The one-dimensional soft-Coulomb model of [He–H–H]⁺

Three electrons on a continuous line repel by w(r) = 1/√(r² + 1), in atomic units. Fixed nuclei of charges 2, 1 and 1 at x = −3.5, −0.5 and 3.5 attract each with v(x) = −2/√((x + 3.5)² + 1) − 1/√((x + 0.5)² + 1) − 1/√((x − 3.5)² + 1). E is the lowest doublet, and E′ the lowest quartet. Nuclear repulsion is not included.

Bounds, including those on v and orbital energies, are rounded outwards (lower ones down, upper ones up). Gaps come from the printed numbers.

Cutting the line at ±13 with Neumann conditions can only lower E, and v ≥ −0.350 outside. With one, two or three electrons out there, their repulsion dropped and the rest bounded as below, the energy is at least −3.332 − 0.350 = −3.682, −1.991 − 2 × 0.350 = −2.691 or −3 × 0.350 = −1.050. So a lower bound for |x| < 13 holds on the whole line, up to −3.682.

At the nuclei, v(−3.5) = −2 − 1/√10 − 1/√50 = −2.458, v(−0.5) = −2/√10 − 1 − 1/√17 = −1.875 and v(3.5) = −2/√50 − 1/√17 − 1 = −1.525. Inside the cuts, orbitals 1 to 4 have energies of at least −1.991, −1.555, −1.257, −1.089. Dropping w gives E ≥ −2 × 1.991 − 1.555 = −5.537.

A preliminary trial state gives E ≤ −4.22. Bazley's inequality w ≥ P[P(w + c)⁻¹P]⁻¹P − c holds for any projection P and shift c > 0. If P keeps the orbital products with energy under the cutoff −4.22 + 3c, all others stay at or above −4.22, and a finite matrix gives the bound. Projected singly, the pairs in the orbitals (1,1,2), even or odd under exchange, would trade means for harmonic means:
pair | number | ⟨w⟩ | 1/⟨1/(w + 0.02)⟩ − 0.02
(1,1) even | 1 | 0.720 | 0.639
(1,2) odd | 1.5 | 0.464 − 0.081 ≈ 0.383 | 0.335
(1,2) even | 0.5 | 0.464 + 0.081 ≈ 0.545 | 0.427
First order is about −5.537 + 0.720 + 1.5 × 0.383 + 0.5 × 0.545 ≈ −3.970. The cutoff −4.16 keeps 24 doublets and gives −4.250. The best trial state's main configurations in the first eight orbitals have these uncertified weights.
orbitals | energy | in that matrix's lowest state | in the best trial state
(1,1,3) | −2 × 1.991 − 1.257 = −5.239 | 0.6506 | 0.6378
(1,1,2) | −2 × 1.991 − 1.555 = −5.537 | 0.2450 | 0.2303
(1,1,4) | −2 × 1.991 − 1.089 = −5.071 | 0.0724 | 0.0748
(1,2,4) | −1.991 − 1.555 − 1.089 = −4.635 | 0.0094 | 0.0130
(2,2,3) | −2 × 1.555 − 1.257 = −4.367 | 0.0083 | 0.0117
(1,3,4) | −1.991 − 1.257 − 1.089 = −4.337 | 0.0060 | 0.0086
(1,2,3) | −1.991 − 1.555 − 1.257 = −4.803 | 0.0033 | 0.0072
all others | – | 0.0050 | 0.0166

Rayleigh–Ritz with walls at ±13 gives upper bounds, and gaps are relative to w's effect, 1.31.
c | cutoff | Neumann states | lower | upper | gap | time
0.02 | −4.16 | 24 | −4.250 | −4.215 | 2.7% | 50 ms
0.2 | −3.62 | 59 | −4.238 | −4.225 | 0.99% | 70 ms
0.5 | −2.72 | 200 | −4.2320 | −4.2288 | 0.24% | 0.11 s
1 | −1.22 | 801 | −4.23036 | −4.22961 | 0.057% | 0.56 s
So −4.23036 ≤ E ≤ −4.22961. Removing electrons in turn (the least spin is lowest, by Lieb–Mattis) leaves [He–H–H]²⁺ in [−3.33155, −3.33153], costing 0.89806 to 0.89883, then [He–H–H]³⁺ in [−1.99010, −1.99009], costing 1.34143 to 1.34146.

The same method encloses the other state.
state | bound without w (inside the cuts) | main orbitals and weight | lower | upper | minus E
lowest quartet | −4.803 | (1,2,3), 81% | −3.983363 | −3.983325 | [0.246247, 0.247035]

Moving the three nuclei gives:
spacings | nuclear repulsion | that plus E | E′ − E
2, 3 | 2w(2) + w(3) + 2w(5) = 1.6029 | [−3.13163, −3.13075] | [0.42549, 0.42710]
2.5, 3.5 | 2w(2.5) + w(3.5) + 2w(6) = 1.3463 | [−3.1115, −3.1097] | [0.32103, 0.32331]
3, 4 | 2w(3) + w(4) + 2w(7) = 1.157834 | [−3.07253, −3.07177] | [0.246247, 0.247035]
3.5, 4.5 | 2w(3.5) + w(4.5) + 2w(8) = 1.0144 | [−3.0338, −3.0320] | [0.19277, 0.19476]
4.5, 5.5 | 2w(4.5) + w(5.5) + 2w(10) = 0.8118 | [−2.9732, −2.9712] | [0.13108, 0.13332]
The total rises at each step outwards.